Ground-state conditions on ⟨Z⟩ for the spin-1/2 XY model in a field on a modulated star lattice, J = (0.5, 0.3, 0.6, 1), h = 0.4

Spins 1/2 with Pauli matrices X, Y, Z sit on an infinite star lattice with a periodic pattern of couplings. Its 2D cell has six sites (A1 to A4, B1, B2), and A4(−1,0) is A4 shifted by (−1,0) cells. Each cell's nine bonds form four symmetry classes:
class 1, J₁ = 0.5: A1–A3, A2–A4 (making dimers)
class 2, J₂ = 0.3: A1–B1, A2–B2, A3–B1, A4–B2 (making three-site paths)
class 3, J₃ = 0.6: A1–A2, A3–A4(−1,0) (making dimers)
class 4, J₄ = 1: B1–B2(0,−1) (making dimers)
H = Σ J (XᵢXⱼ + YᵢYⱼ) − h Σ Zᵢ counts each bond once, with h = 0.4. Bound m(B), the mean of ⟨Z⟩ over the B sites, from both sides, for every periodic state that has the least energy per site, e.

Bounds and ranges are rounded outwards (lower ends down, upper ends up), and a tiny safety margin can shift even round values. Widths and percentages come from the printed numbers.

Let t₁, t₂, t₃, t₄ be the means of ⟨XX + YY⟩ over each class and m(A), m(B) those of ⟨Z⟩ over each letter's sites. Then e = (1/6)t₁ + 0.2 t₂ + 0.2 t₃ + (1/6)t₄ − (4/15)m(A) − (2/15)m(B). Averaged over spin rotations about z, a bond has ⟨XX⟩ = ⟨YY⟩ = t/2. A ground state is stationary, ⟨[H, O]⟩ = 0 for any local O. It is also stable, ⟨P†[H, P]⟩ ≥ 0, as no local operator P can lower its energy (Bratteli–Kishimoto–Robinson). Both conditions are linear in the state, so they survive averaging over symmetries.

Call B1 site 0 and its neighbours A1, A3, B2(0,−1) sites 1 to 3. Then
  [H, X₀]/2i = −0.4 Y₀ − 0.3 Z₀Y₁ − 0.3 Z₀Y₂ − Z₀Y₃
  [H, Y₀]/2i = 0.4 X₀ + 0.3 Z₀X₁ + 0.3 Z₀X₂ + Z₀X₃
For P = aX₀ + ibY₀, stability reads a²(0.4 m(B) − 0.3 t₂ − 0.5 t₄) + 2ab(−0.4) + b²(0.4 m(B) − 0.3 t₂ − 0.5 t₄) ≥ 0 for all real a and b. In particular a = ±b gives 0.8 m(B) − 0.6 t₂ − t₄ − 0.8 ≥ 0 and 0.8 m(B) − 0.6 t₂ − t₄ + 0.8 ≥ 0.
Stationarity of Y₀X₁, with equivalent strings merged and A2 as site 4, is
  0.3 m(B) − 0.3 m(A) − 0.5 ⟨Y₀Z₁Y₂⟩ − 0.6 ⟨Y₀Z₁Y₄⟩ + 0.3 ⟨Z₀X₁X₂⟩ + ⟨Z₀X₁X₃⟩ = 0.

Any state bounds e from above. These repeat a unit along the given cell vectors, perhaps with commuting or disjoint gates on top, so that interval arithmetic can evaluate them on the infinite lattice.
optimized unit | repeated by | e ≤
six unentangled spins | (1,0) (0,1) | −0.6344
six spins with 9 commuting gates exp(−iθSᶻSᶻ), one a bond, in local axes | (1,0) (0,1) | −0.8109
two 12-site clusters | (2,0) (0,2) | −0.8260
one 12-site cluster joined by two 4-site gates | (1,1) (1,−1) | −0.8389

The matrix ⟨P†Q⟩ over any list of operators is positive semidefinite in every state. A ground state averaged over symmetries keeps its energy, so entries can be equated under translations and 4 point operations, and many vanish or coincide by spin symmetries and time reversal. Optimizing over the remaining entries, or moments, is a semidefinite program, whose dual certificate is verified in interval arithmetic. Lists are centred on A1 and B1, with 1 included, and reach is the sum of an operator's sites' distances from the centre, in bonds. This positivity uses X, Y, Z to reach 3 (42+42); H's own bond strings to reach 5 (30+30); other Pauli strings on bonds to reach 4 (63+63); products of spins two steps apart to reach 2 (54+54). Stability uses X, Y, Z to reach 3 (42+42); bond strings to reach 2 (36+36). The equations come from those short products O of two listed operators whose commutator needs no new moment. Each row minimizes and maximizes m(B), and also e where no trial energy is assumed.
row | constraints | moments | equations | m(B) | width, of the possible 2 | e | seconds for m(B)
1 | positivity, and e at most the unentangled state's | 1089 | 0 | −0.539 to 1.000 | 77% | ≥ −0.8708 | 1
2 | positivity, and e at most the best trial state's | 1089 | 0 | −0.091 to 0.209 | 15% | ≥ −0.8708 | 2
3 | positivity and stationarity, with no trial state | 1089 | 53 | −1.000 to 1.000 | 100% | −0.8693 to 0.9540 | 1
4 | row 3, and stability for P on one site | 1089 | 53 | −0.549 to 1.000 | 77% | −0.8693 to −0.3999 | 2
5 | row 3, and stability for sums of one-site operators | 1176 | 68 | −0.321 to 0.708 | 51% | −0.8693 to −0.3999 | 2
6 | row 5, with bond strings in those sums | 1482 | 138 | −0.025 to 0.219 | 12% | −0.8693 to −0.6669 | 4
7 | row 6 without stationarity | 1482 | 0 | −0.040 to 0.234 | 14% | −0.8708 to −0.6607 | 4
8 | row 6, and e at most the best trial state's | 1482 | 138 | −0.017 to 0.107 | 6.2% | ≥ −0.8693 | 4
9 | row 8 with longer lists | 3370 | 138 | −0.011 to 0.085 | 4.8% | ≥ −0.8622 | 29

Row 9 takes X, Y, Z to reach 5 (102+102); H's own bond strings to reach 6 (34+34); products of spins two steps apart to reach 3 (72+72); three-spin products to reach 2 (81+81) for positivity. The trial energy alone (row 2) leaves a window of 0.3, stability and stationarity alone (row 6) leave 0.244, and together (row 8) they leave 0.124. With no wavefunction at all, the conditions prove e ≤ −0.6669, which beats the unentangled state but not the best one.

The rows' certificates aren't printed. Row 9 gives the best lower bound on e, and a trial state the best upper one. So −0.8622 ≤ e ≤ −0.8389, which is 0.2045 to 0.2278 below the unentangled state's −0.6344. Diagonalizing 12 sites with periods (1,0) (1,−2) gives an uncertified −0.8632, which the lower bound rules out for the infinite lattice.
The result is −0.011 ≤ m(B) ≤ 0.085, from row 9. The unentangled state has 0.339, which is ruled out, and the best trial state has 0.011. Row 8 also bounds other symmetry-averaged means:
mean | proved range
t₁ | −1.378 to −0.632
t₂ | −0.385 to −0.043
t₃ | −1.720 to −0.993
XX on A1–A4 (2 steps apart) | 0.208 to 0.485
XX on A1–B2 (2 steps apart) | −0.058 to 0.200
XX on A1–A3(1,0) (3 steps apart) | −0.534 to 0.003

At other fields, row 6 needs no trial state to give:
h | m(B) | e | width of e's range, relative to its lower end
0.2 | −0.044 to 0.126 | −0.8501 to −0.6208 | 27%
0.6 | −0.007 to 0.340 | −0.9087 to −0.7520 | 17%
0.8 | 0.007 to 0.491 | −0.9675 to −0.8745 | 9.6%
1.2 | 0.999 to 1.000 | −1.2001 to −1.1999 | 0.017%